The Ising ferromagnet in a field on a three-dimensional net with coordination 5 and 6, from its Lee–Yang zeros

The infinite net has sites A, B and C in each cell (r₁,r₂,r₃). The bonds are A–B(0,−1,0), A–B(1,−1,0), A–C, A–C(1,0,0), A–C(0,0,−1), B–C, B–C(1,0,0), B–C(0,0,−1) and their translates, where a bare letter means cell 0. Relative to all spins up, each bond of unlike spins has weight u = e^(−2βJ) = 2/3, and each down spin z = e^(−2βh) = 2/3. Bound p = lim (ln Z)/N per site.

Bounds, including that on the zeros' angle, are rounded outwards (lower ones down, upper ones up). Gaps come from the printed numbers.

By Lee and Yang all zeros lie at z = e^(iθ), so p is the mean of g(x) = ½ ln(1/9 + (2/3)x) over x = 2 − 2cos θ in [0, 4], and g's derivatives alternate in sign. The cluster expansion p = Σ bₖzᵏ gives cₖ = ⟨cos kθ⟩ = −k bₖ, and then ⟨x⟩ = 2 − 2c₁, ⟨x²⟩ = 6 − 8c₁ + 2c₂, and so on.

A cell has two sites of coordination 5 and one site of coordination 6, eight bonds, no triangles and five four-rings. Expanding the density of down spins on Weitz's tree of self-avoiding walks gives, per cell of three sites:
3b₁ = 2u⁵ + u⁶, so c₁ = −256/2187
3b₂ = 2u⁸ + 6u⁹ − 3u¹⁰ − 6u¹¹ − (1/2)u¹², so c₂ ≈ −0.07258
3b₃ = 2u¹¹ + 27u¹² − 2u¹³ − 60u¹⁴ − (34/3)u¹⁵ + 33u¹⁶ + 12u¹⁷ + (1/3)u¹⁸, so c₃ ≈ −0.05218
3b₄ = 2u¹³ + 5u¹⁴ + 90u¹⁵ + 63u¹⁶ − 346u¹⁷ − 279u¹⁸ + 406u¹⁹ + (721/2)u²⁰ − 132u²¹ − 150u²² − 20u²³ − (1/4)u²⁴, so c₄ ≈ −0.04285
3b₅ = 13u¹⁶ + 52u¹⁷ + 237u¹⁸ + 472u¹⁹ − 1373u²⁰ − 2972u²¹ + 2311u²² + 5694u²³ − 1062u²⁴ − (23048/5)u²⁵ − 592u²⁶ + 1334u²⁷ + 466u²⁸ + 30u²⁹ + (1/5)u³⁰, so c₅ ≈ −0.03544
3b₆ = 10u¹⁸ + 66u¹⁹ + 392u²⁰ + 592u²¹ + 1830u²² − 3826u²³ − (122081/6)u²⁴ + 3656u²⁵ + 56060u²⁶ + 11738u²⁷ − 69686u²⁸ − 29492u²⁹ + 39868u³⁰ + 24238u³¹ − (13933/2)u³² − 6930u³³ − 1161u³⁴ − 42u³⁵ − (1/6)u³⁶, so c₆ ≈ −0.03055
The next cₖ are about −0.0266, −0.0235.

For k = 0, 1, …, the moments mₖ = ⟨xᵏ⟩ begin 1, 4886/2187, then about 6.79129, 22.7451, 79.7950, 287.655. The means of (4 − x)xᵏ begin 3862/2187, then about 2.14516, 4.42006, 11.1853, 31.5254. These means, and the rules and series below, use the unrounded cₖ.

A Gauss, Radau or Lobatto rule replaces the spectrum by a few weighted nodes with the same moments up to order K, fixing none, one or both ends of x's range as nodes. The others are the roots of a polynomial that is orthogonal under the weight which vanishes at those ends. The rule integrates a Hermite interpolant of g, whose remainder has one sign, so rules with a node at 0 give lower bounds and the others upper bounds.
K = 1: Lobatto gives 0.4415 g(0) + 0.5585 g(4) ≈ −0.485 + 0.285, so p ≥ −0.200.
   Gauss gives g(2.234), so p ≤ 0.236.
K = 2: Radau gives 0.26505 g(0) + 0.73495 g(3.0398) ≈ −0.29119 + 0.27917, so p ≥ −0.013.
   Radau gives 0.6340 g(1.215) + 0.3660 g(4) ≈ −0.026 + 0.187, so p ≤ 0.161.
K = 3: Lobatto gives 0.1812 g(0) + 0.5368 g(2.060) + 0.2820 g(4) ≈ −0.199 + 0.106 + 0.144, so p ≥ 0.051.
   Gauss, from the roots of x² − 4.20691x + 2.60742, gives 0.4515 g(0.7555) + 0.54846 g(3.4515) ≈ −0.1098 + 0.2415, so p ≤ 0.132.
K = 4: Radau, from the roots of x² − 5.0714x + 5.2354, gives 0.13305 g(0) + 0.4171 g(1.443) + 0.4498 g(3.629) ≈ −0.1462 + 0.0147 + 0.2088, so p ≥ 0.077.
   Radau, from the roots of x² − 3.20582x + 1.39132, gives 0.3442 g(0.5176) + 0.4324 g(2.688) + 0.2234 g(4) ≈ −0.1351 + 0.1391 + 0.1141, so p ≤ 0.119.

Gaps are relative to the last row's midpoint, p ≈ 0.103.
K | p ≥ | p ≤ | gap/p
5 | 0.089 | 0.112 | 22%
6 | 0.095 | 0.108 | 13%
7 | 0.0990 | 0.1060 | 6.8%
8 | 0.1008 | 0.1049 | 4.0%
These rules and 8 exact moments took 2 s. Up to K = 2 the lower rules don't beat the trivial p ≥ 0. The cluster expansion begins with about 0.07804 + 0.01613 + 0.005153 + 0.002116 ≈ 0.1014. Over a range of z, until the bounds grow wide, K = 8 gives:
z | p ≥ | p ≤
1/10 | 0.012086 | 0.012087
1/4 | 0.031853 | 0.031855
1/2 | 0.07059 | 0.07094
2/3 | 0.1008 | 0.1049
3/4 | 0.115 | 0.127

The magnetization is M = ⟨(5/9)/(1/9 + (2/3)x)⟩. That function's derivatives have the opposite signs, so the K = 8 rules swap sides and give 0.685 ≤ M ≤ 0.753. The lowest node of the upper rule for p, x = 0.1914, proves that zeros come within 0.442 radians of z = 1.